Cutting dibenz[a,h]anthracene into fragments: lower bounds in the extended Hubbard model

The molecule is C₂₂H₁₄, with the SMILES c1ccc2c(c1)ccc1cc3c(ccc4ccccc43)cc12. Its 22 carbons, numbered in that order, have one π orbital each, and the 26 bonds are 1–2–3–4–5–6, 7–8–…–20, 21–22, 1–6, 4–22, 5–7, 9–22, 11–20, 12–21 and 15–20. The Hamiltonian is H = −t Σ hᵢⱼ + U Σ nᵢ↑nᵢ↓ + V Σ (nᵢ − 1)(nⱼ − 1), where hᵢⱼ = Σσ (c†ᵢσ cⱼσ + h.c.) hops along a bond. Here t = 1, U = 4 and V = 1.5 on the bonds, so energies are in units of t.

We bound E₀, the lowest energy of this finite lattice model with 22 π electrons, using interacting pieces of at most six atoms.

Bounds are rounded outwards (lower ones down, upper ones up). Gaps and percentages come from the printed numbers.

From above, the best determinant found, which breaks spin symmetry with |n↑ − n↓| up to 0.57, gives −16.457 and a matrix-product state of bond dimension 300 gives E₀ ≤ −18.988, with a hopping energy of −28.2. For a lower bound, put xᵢ = nᵢ − 1 and qᵢ = xᵢ²/2. Since Σxᵢ = 0, the on-site terms equal 4Σqᵢ. If H is cut into pieces, E₀ is at least the sum of their lowest eigenvalues, each taken over all electron numbers N and spins S (Anderson's bound).

Start with the bonds. Each term is shared equally among those of the 26 pieces that contain it. Like pieces share a row.

piece | how many | N, S | energy ≥
−h₁₂ + 2(q₁ + q₂) + (3/2)x₁x₂ | 8 | 2, 0 | −1.7656
−h₃₄ + 2q₃ + (4/3)q₄ + (3/2)x₃x₄ | 12 | 2, 0 | −1.9185
−h₄₅ + (4/3)(q₄ + q₅) + (3/2)x₄x₅ | 6 | 2, 0 | −2.0851

So E₀ ≥ −8×1.7656 − 12×1.9185 − 6×2.0851 = −49.6574. The pieces' ground states disagree: ⟨q₄⟩ is 0.240 in {3, 4} but 0.260 in {4, 22} (the symmetry-averaged trial state has 0.195). Moving a little of a term to the piece where it contributes the higher energy raises the sum.

The next table tunes the shares, then adds a free-electron piece that spans the whole graph (its minimum is −Σ|one-electron levels|), and then lets overlapping pieces trade terms Sᵢ·Sⱼ, xᵢxⱼ and longer hops that cancel in the sum.

pieces | how many | atoms in each | equal | tuned | free piece | trades | gap/hopping energy | seconds
bonds | 26 | 2 | −49.66 | −49.57 | −30.12 | −30.12 | 39% | 2.2
stars (an atom and its neighbours) | 22 | 3–4 | −26.79 | −23.00 | −22.97 | −22.94 | 14% | 3.8
connected triples | 38 | 3 | −30.41 | −27.08 | −24.73 | −24.48 | 19% | 7.1
hexagons | 5 | 6 | −25.18 | −24.90 | −23.14 | −22.93 | 14% | 9.0
connected sets of four | 64 | 4 | −30.73 | −22.85 | −22.82 | −21.76 | 9.8% | 51
bonds with all their neighbours | 26 | 4–6 | −26.79 | −22.33 | −22.31 | −20.93 | 6.9% | 55

For the bonds with all their neighbours, the three steps remove 57%, 0.3% and 18% of the equal shares' gap. The connected sets of four end above the hexagons, although the latter have up to six atoms.

Here is a whole certificate on the stars, with the shares from the column “tuned” rounded. Copies are images under the twofold symmetry of H. A piece's slack is its mean in the symmetry-averaged trial state less its bound.

piece | copies | N, S | energy ≥ | slack
−0.5(h₁₂ + h₂₃) + 0.3q₁ + 3.4q₂ + 0.4q₃ + 0.7x₁x₂ + 0.9x₂x₃ | 2 | 3, 1/2 | −0.931 | 0.136
−0.5h₁₂ − 0.6h₁₆ + 3.4q₁ + 0.2q₂ + 0.6q₆ + 0.8x₁x₂ + x₁x₆ | 2 | 2, 0 or 4, 0 | −1.107 | 0.160
−0.4h₁₆ − 0.3h₅₆ + 0.3q₁ + 0.2q₅ + 2.7q₆ + 0.5x₁x₆ + 0.8x₅x₆ | 2 | 2, 0 or 4, 0 | −0.643 | 0.131
−0.5h₂₃ − 0.4h₃₄ + 0.4q₂ + 2.9q₃ + 0.3q₄ + 0.6x₂x₃ + 0.9x₃x₄ | 2 | 3, 1/2 | −0.867 | 0.151
−0.6h₃₄ − 0.5(h₄₅ + h₄,₂₂) + 0.7q₃ + 3.2q₄ + 0.2(q₅ + q₂₂) + 0.6(x₃x₄ + x₄x₅) + 0.8x₄x₂₂ | 2 | 4, 1 | −1.309 | 0.257
−0.5h₄₅ − 0.7h₅₆ − 0.6h₅₇ + 0.2q₄ + 3.4q₅ + 0.7q₆ + 0.4q₇ + 0.9x₄x₅ + 0.7(x₅x₆ + x₅x₇) | 2 | 2, 0 or 6, 0 | −1.513 | 0.267
−0.5(h₄,₂₂ + h₉,₂₂) − 0.7h₂₁,₂₂ + 0.3q₄ + 0.1q₉ + 1.1q₂₁ + 3.4q₂₂ + 0.7(x₄x₂₂ + x₉x₂₂) + 0.9x₂₁x₂₂ | 2 | 4, 1 | −1.388 | 0.261
−0.4h₅₇ − 0.5h₇₈ + 0.2q₅ + 3q₇ + 0.7q₈ + 0.8(x₅x₇ + x₇x₈) | 2 | 3, 1/2 | −0.842 | 0.147
−0.5h₇₈ − 0.3h₈₉ + 0.6q₇ + 2.8q₈ + 0.2q₉ + 0.7x₇x₈ + 0.8x₈x₉ | 2 | 2, 0 or 4, 0 | −0.769 | 0.129
−0.7(h₈₉ + h₉,₁₀) − 0.5h₉,₂₂ + 0.5q₈ + 3.5q₉ + 0.9q₁₀ + 0.1q₂₂ + 0.7x₈x₉ + x₉x₁₀ + 0.8x₉x₂₂ | 2 | 3, 1/2 or 5, 1/2 | −1.624 | 0.298
−0.3(h₉,₁₀ + h₁₀,₁₁) + 0.2q₉ + 2q₁₀ + 0.3q₁₁ + 0.5x₉x₁₀ + 0.6x₁₀x₁₁ | 2 | 2, 0 or 4, 0 | −0.582 | 0.145

So E₀ ≥ −2×0.931 − 2×1.107 − 2×0.643 − 2×0.867 − 2×1.309 − 2×1.513 − 2×1.388 − 2×0.842 − 2×0.769 − 2×1.624 − 2×0.582 = −23.150. The slacks of all copies add up to 4.164, which is this certificate's gap up to rounding, and 14% of that lies in the piece on {8, 9, 10, 22} and its image. The best entry in the table of all the cuts gives −20.93 ≤ E₀ ≤ −18.988.